Proving the ground-state spin of an eight-site piece of the square lattice as the repulsion varies

The sites, with one orbital each, lie on a square grid:

 1   2       3
 4   5   6   7
     8

The eight nearest-neighbour bonds are 1–2, 4–5–6–7, 1–4, 2–5, 3–7 and 5–8. The Hamiltonian is H = −Σ tᵢⱼhᵢⱼ + U Σ nᵢ↑nᵢ↓, where hᵢⱼ = Σσ (c†ᵢσ cⱼσ + h.c.) hops along a bond. The hopping tᵢⱼ is −0.3 on the diagonals 1–5, 2–4, 2–6, 3–6, 4–8 and 6–8, and 1 on the other bonds.

E(S) is the finite model's lowest energy with eight electrons and total spin S. Which spin is lowest at each point of 2 ≤ U ≤ 6?

Lower bounds are rounded down, intervals where the spin is proved are rounded inwards, and those that contain a crossing outwards. Percentages come from the printed intervals.

The one-electron levels are −1.927, −1.351, −0.919, −0.586, −0.103, 0.594, 1.520 and 2.771, so eight free electrons close a shell below a gap of 0.483. Values on a grid prove nothing in between, but each E is a minimum of functions linear in U, and so is concave. It therefore lies above the chord through any two lower bounds, between their points, and below the straight line ⟨H(U)⟩ of any one trial state, whose slope is that state's number of doubly occupied sites. The lower bounds below come from verified Cholesky factorizations (the numbers of multiplets are 1764 for S = 0 and 2352 for S = 1; 22 s in all), and the lines from the lowest state at each point, rounded upwards.

U | E(0) ≥ | line above E(0) | E(1) ≥ | line above E(1) | other spins ≥
2 | −6.2467 | −8.8824 + 1.3179U | −6.0807 | −8.4548 + 1.1871U | −5.1184
3 | −5.0851 | −8.123 + 1.0127U | −5.0358 | −7.7703 + 0.9116U | −4.2168
3.5 | −4.6128 | −7.6888 + 0.8789U | −4.6098 | −7.3928 + 0.7952U | −3.8432
3.6 | −4.5262 | −7.6001 + 0.8539U | −4.5313 | −7.3167 + 0.7738U | −3.7741
4 | −4.2037 | −7.2435 + 0.76U | −4.2381 | −7.0136 + 0.694U | −3.5156
5 | −3.5451 | −6.3791 + 0.5669U | −3.6291 | −6.292 + 0.5326U | −2.9782
6 | −3.0526 | −5.6087 + 0.4261U | −3.1581 | −5.6522 + 0.4157U | −2.5654

The lines above E(1) from U = 5 and 6 meet at U ≈ 5.473, at a height of −3.3771. The nearest rival chord, under E(0), is at −3.3121 there and clears both ends too, so S = 1 on that whole interval. Between U = 3.5 and 3.6, the chord under E(1) minus the line −7.6888 + 0.8789U above E(0) goes from 0.00285 to −0.00654, which gives S = 0 from 3.5 up to 3.530. Between U = 4 and 3.6, the chord under E(0) minus the line −7.0136 + 0.694U above E(1) goes from 0.0339 to −0.0110, which gives S = 1 from 4 down to 3.698. The points were chosen one at a time, each near the middle of a long stretch that was still open. Using every interval's chords and the lines from its two ends, they decide this much:

point added | proved | share of the range left open
2 and 6 | S = 0 on (2, 2.28); S = 1 on (5.73, 6) | 86%
4 | S = 0 on (2, 2.41); S = 1 on (3.9, 4.28) and (5.35, 6) | 64%
3 | S = 0 on (2, 3.22); S = 1 on (3.82, 4.28) and (5.35, 6) | 42%
5 | S = 0 on (2, 3.22); S = 1 on (3.82, 6) | 15%
3.5 | S = 0 on (2, 3.52); S = 1 on (3.64, 6) | 3.0%
3.6 | S = 0 on (2, 3.53); S = 1 on (3.546, 6) | 0.40%

The singlet and the triplet cross somewhere in 3.530 ≤ U ≤ 3.546. At U = 3.5 their lines' slopes are 0.8789 and 0.7952, so raising U favours the triplet.